The monomer–dimer gas on a three-dimensional net with coordination 4 and 5

The infinite net has sites A, B, C and D in each cell (r₁,r₂,r₃). The bonds are A–A(0,0,1), A–B, A–D, A–D(0,−1,0), B–B(0,0,1), B–C(−1,0,0), C–C(0,0,1), C–D, D–D(0,0,1) and their translates, where a bare letter means cell 0. Dimers cover bonds, no two sharing a site, with activity z = 1/4. Bound the pressure p = lim (ln Z)/N per site.

Bounds are rounded outwards (lower ones down, upper ones up). Gaps and percentages come from the printed numbers.

By Heilmann–Lieb the matching polynomial's roots are real, with squares x ≤ 4(5 − 1) = 16. So p is the mean of g(x) = ½ ln(1 + (1/4)x), whose derivatives alternate in sign. By Godsil, ⟨xᵏ⟩ counts closed walks of length 2k on the tree of self-avoiding paths.

From A or D, the paths of 1, 2, … steps number 5, 19, 69, 234, 796, and the closed walks of 2, 4, … steps 5, 5² + 4×4 + 3 = 44, 5³ + 2×5×19 + 4×4² + 3² + 69 = 457, then 5137 and 60472.
From B or C, the paths of 1, 2, … steps number 4, 13, 46, 160, 568, and the closed walks of 2, 4, … steps 4, 4² + 4 + 3×3 = 29, 4³ + 2×4×13 + 4² + 3×3² + 46 = 257, then 2540 and 26957.
With five rings of 4 bonds per cell, the mean first departs from that on the tree of all non-reversing paths at k = 4: 7697/2 − 8×5/4 = 7677/2.

For k = 0, 1, …, the moments mₖ = ⟨xᵏ⟩ begin 1, 9/2, 73/2, 357, 7677/2, 87429/2, 517388, 12587857/2. The means of (16 − x)xᵏ begin 23/2, 71/2, 227, 3747/2, 35403/2, 182044.

A Gauss, Radau or Lobatto rule replaces the spectrum by a few weighted nodes with the same moments up to order K, fixing none, one or both ends of x's range as nodes. The others are the roots of a polynomial that is orthogonal under the weight which vanishes at those ends. The rule integrates a Hermite interpolant of g, whose remainder has one sign, so rules with a node at 0 give lower bounds and the others upper bounds.
K = 1: Lobatto gives (23/32) g(0) + (9/32) g(16), so p ≥ 0.226.
   Gauss gives g(9/2), so p ≤ 0.377.
K = 2: Radau gives (65/146) g(0) + (81/146) g(73/9), so p ≥ 0.307.
   Radau gives (529/594) g(71/23) + (65/594) g(16) ≈ 0.255 + 0.088, so p ≤ 0.343.
K = 3: Lobatto gives 0.37176 g(0) + 0.57797 g(454/71) + 0.0502658 g(16) ≈ 0 + 0.2760 + 0.0404, so p ≥ 0.3164.
   Gauss, from the roots of 65x² − 771x + 1097, gives 0.667243 g(1.65326) + 0.332757 g(10.2083) ≈ 0.115412 + 0.210890, so p ≤ 0.3264.
K = 4: Radau, from the roots of 1097x² − 16971x + 50625, gives 0.2824 g(0) + 0.50084 g(4.0359) + 0.21677 g(11.434) ≈ 0 + 0.17470 + 0.14635, so p ≥ 0.3210.
   Radau, from the roots of 5401x² − 53947x + 59921, gives 0.5905 g(1.273) + 0.3848 g(8.715) + 0.02467 g(16) ≈ 0.0816 + 0.2225 + 0.0199, so p ≤ 0.3240.
K = 5: Lobatto, from the roots of 59921x² − 812475x + 2032953, gives 0.2502 g(0) + 0.4695 g(3.310) + 0.267701 g(10.2487) + 0.0126447 g(16) ≈ 0 + 0.141542 + 0.170040 + 0.010175, so p ≥ 0.32175.
   Gauss, from the roots of 3574x³ − 68397x² + 320391x − 221187, gives 0.47663 g(0.83158) + 0.373946 g(6.09458) + 0.149420 g(12.2112) ≈ 0.045013 + 0.173082 + 0.104550, so p ≤ 0.32265.
K = 6: Radau, from the roots of 884748x³ − 20019919x² + 127088157x − 197269299, gives 0.20401 g(0) + 0.399706 g(2.3022) + 0.286375 g(7.6265) + 0.109910 g(12.699) ≈ 0 + 0.09085 + 0.15278 + 0.07853, so p ≥ 0.32216.
   Radau, from the roots of 8138164x³ − 140538817x² + 577679251x − 334969757, gives 0.43470 g(0.69154) + 0.367837 g(5.25827) + 0.19104 g(11.319) + 0.006425 g(16) ≈ 0.034660 + 0.154349 + 0.128264 + 0.005170, so p ≤ 0.32245.

Gaps are relative to the last row's midpoint, p ≈ 0.322, and some odd K are skipped.
K | p ≥ | p ≤ | gap/p
6 | 0.32216 | 0.32245 | 0.090%
7 | 0.322230 | 0.322319 | 0.028%
8 | 0.322270 | 0.322299 | 0.0090%
10 | 0.3222814 | 0.3222845 | 0.00096%
12 | 0.32228253 | 0.32228287 | 0.00011%
13 | 0.32228260 | 0.32228273 | 4.0×10⁻⁵%
These rules and 14 exact moments took 3 s. The Mayer series begins 9/16 − 73/128 + 119/128 − 7677/4096 ≈ −0.9524, with growing terms. Over a range of z, K = 8 gives:
z | p ≥ | p ≤
1/16 | 0.114787 | 0.114788
1/8 | 0.198664 | 0.198666
1/4 | 0.322270 | 0.322299
1/2 | 0.48844 | 0.48883
1 | 0.6942 | 0.6969
5/2 | 1.014 | 1.029

The covered share of the sites is ρ = ⟨zx/(1 + zx)⟩. Its derivatives in x alternate too, and the rules without the top node are Padé approximants. These are the first few.
ρ ≤ 9z/(2 + 9z) ≤ 0.5295
ρ ≥ 81z/(18 + 146z) ≥ 0.3715
ρ ≤ (585z + 2194z²)/(130 + 1542z + 2194z²) ≤ 0.4343
ρ ≥ (9873z + 72658z²)/(2194 + 33942z + 101250z²) ≥ 0.4121
ρ ≤ (32166z + 354671z² + 442374z³)/(7148 + 136794z + 640782z² + 442374z³) ≤ 0.4204
K = 13 gives 0.4182297 ≤ ρ ≤ 0.4182313. The Bethe approximation, which ignores rings, gives p ≈ 0.32214, and that lies 0.044% of p below the lower bound.